Bound states of a network with four attractive vertices and four leads

The wires are AB, BC, CD, CF, DG, FH, GL, HL, IL, JK of length 1; CE, FI, GJ, JM of length 2. Half-infinite leads start at A, D, H and I. A continuous ψ has the energy ∫ψ′² + Σαψ(vertex)², with α = −1 at F; α = −1/2 at A, B and E; α = 0 at C, D, J and K; α = 1 at G, I and M; α = 2 at H and L. Count the levels λ = −κ² below the continuum, and bound them.

Bounds on λ and κ are rounded outwards (lower ones down, upper ones up), and for the supersolution κ coth κℓ is rounded down and κ/sinh κℓ up. Percentages and factors come from the printed bounds, and are rounded up.

For given vertex values, named after the vertices, the least energy is approached with ψ linear on the wires and nearly constant on the leads:

A²/2 + 3B²/2 + 7C²/2 + 2D² + 3F²/2 + 7G²/2 + 4H² + 5I²/2 + 2J² + K² + 5L² + 3M²/2 − 2AB − 2BC − 2CD − CE − 2CF − 2DG − 2FH − FI − GJ − 2GL − 2HL − 2IL − 2JK − JM
= (1/2)(A − 2B)² − (1/2)(B + 2C)² + (K − J)² + (3/2)(M − J/3)² + (5/6)(J − 3G/5)² + 2(D − C/2 − G/2)² + (27/10)(G − 5C/27 − 10L/27)² + 4(H − F/4 − L/4)² + (5/2)(I − F/5 − 2L/5)² + (23/20)(F − 20C/23 − 9L/23)² + (2362/621)(L − 179C/1181)² + (9331/2362)(C − 1181E/9331)² − (1181/18662)E².

With two negative squares, there are exactly two negative levels.

Cutting every wire at its midpoint lowers all levels, and forcing ψ = 0 at a vertex's neighbours raises the lowest. Either way, each attractive vertex is left at the centre of a star, whose κ solves one equation.

vertex | cut star | pinned star
A | κ[1 + tanh(κ/2)] = 1/2, κ ≤ 0.416 | unbound: Σ1/ℓ = 1 ≥ 1/2
B | κ[2 tanh(κ/2)] = 1/2, κ ≤ 0.723 | unbound: Σ1/ℓ = 2 ≥ 1/2
E | κ[tanh(κ)] = 1/2, κ ≤ 0.772 | unbound: Σ1/ℓ = 1/2 ≥ 1/2
F | κ[2 tanh(κ/2) + tanh(κ)] = 1, κ ≤ 0.745 | unbound: Σ1/ℓ = 5/2 ≥ 1

So λ₁ ≥ −0.596. No pinned star binds, though the network does.

For given vertex values, the least energy plus κ²∫ψ² is a quadratic form. Its matrix Q has the diagonal α + κ×(leads) + Σκ coth κℓ and the off-diagonals −κ/sinh κℓ. At κ = 0.46, (κ coth κℓ, κ/sinh κℓ) is (1.069, 0.966) for ℓ = 1; (0.633, 0.436) for ℓ = 2. Rounded down and applied to (46, 48, 35, 15, 115, 24, 5, 6, 5, 2, 2, 3, 1), Q gives

A: 1.029×46 − 0.966×48 = 0.966
B: 1.638×48 − 0.966×(46 + 35) = 0.378
C: 3.840×35 − 0.966×(48 + 15 + 24) − 0.436×115 = 0.218
D: 2.598×15 − 0.966×(35 + 5) = 0.33
E: 0.133×115 − 0.436×35 = 0.035
F: 1.771×24 − 0.966×(35 + 6) − 0.436×5 = 0.718
G: 3.771×5 − 0.966×(15 + 3) − 0.436×2 = 0.595
H: 4.598×6 − 0.966×(24 + 3) = 1.506
I: 3.162×5 − 0.436×24 − 0.966×3 = 2.448
J: 2.335×2 − 0.436×(5 + 1) − 0.966×2 = 0.122
K: 1.069×2 − 0.966×2 = 0.206
L: 5.207×3 − 0.966×(5 + 6 + 5) = 0.165
M: 1.633×1 − 0.436×2 = 0.761

Such a positive vector with no negative row (a supersolution) makes Q positive semidefinite, so λ₁ ≥ −0.2116. In general Q has one negative pivot for each level below −κ². Take the pivots from A to M.

At κ = 0.453 they are 1.02, 0.719, 2.53, 2.22, 0.042, 0.426, 2.63, 1.90, 1.82, 2.21, 0.645, 1.36, 1.46, and at 0.452 the negative one is L's −0.77, so −0.20521 ≤ λ₁ ≤ −0.20430.
At κ = 0.131 they are 0.637, −0.050, 23.3, 2.10, 0.00071, 0.823, 2.78, 2.88, 2.20, 1.94, 0.493, 3.37, 1.25, and at 0.13 the negative ones are B's −0.053 and E's −1.3×10⁻⁵, so −0.01717 ≤ λ₂ ≤ −0.01690.

Against those upper bounds, κ² of the deepest cut stars overstates the binding energies by at most a factor of 3.0 and a factor of 33, and the supersolution, with κ set just above the numerical ground state's, overstates the first by at most 3.6%.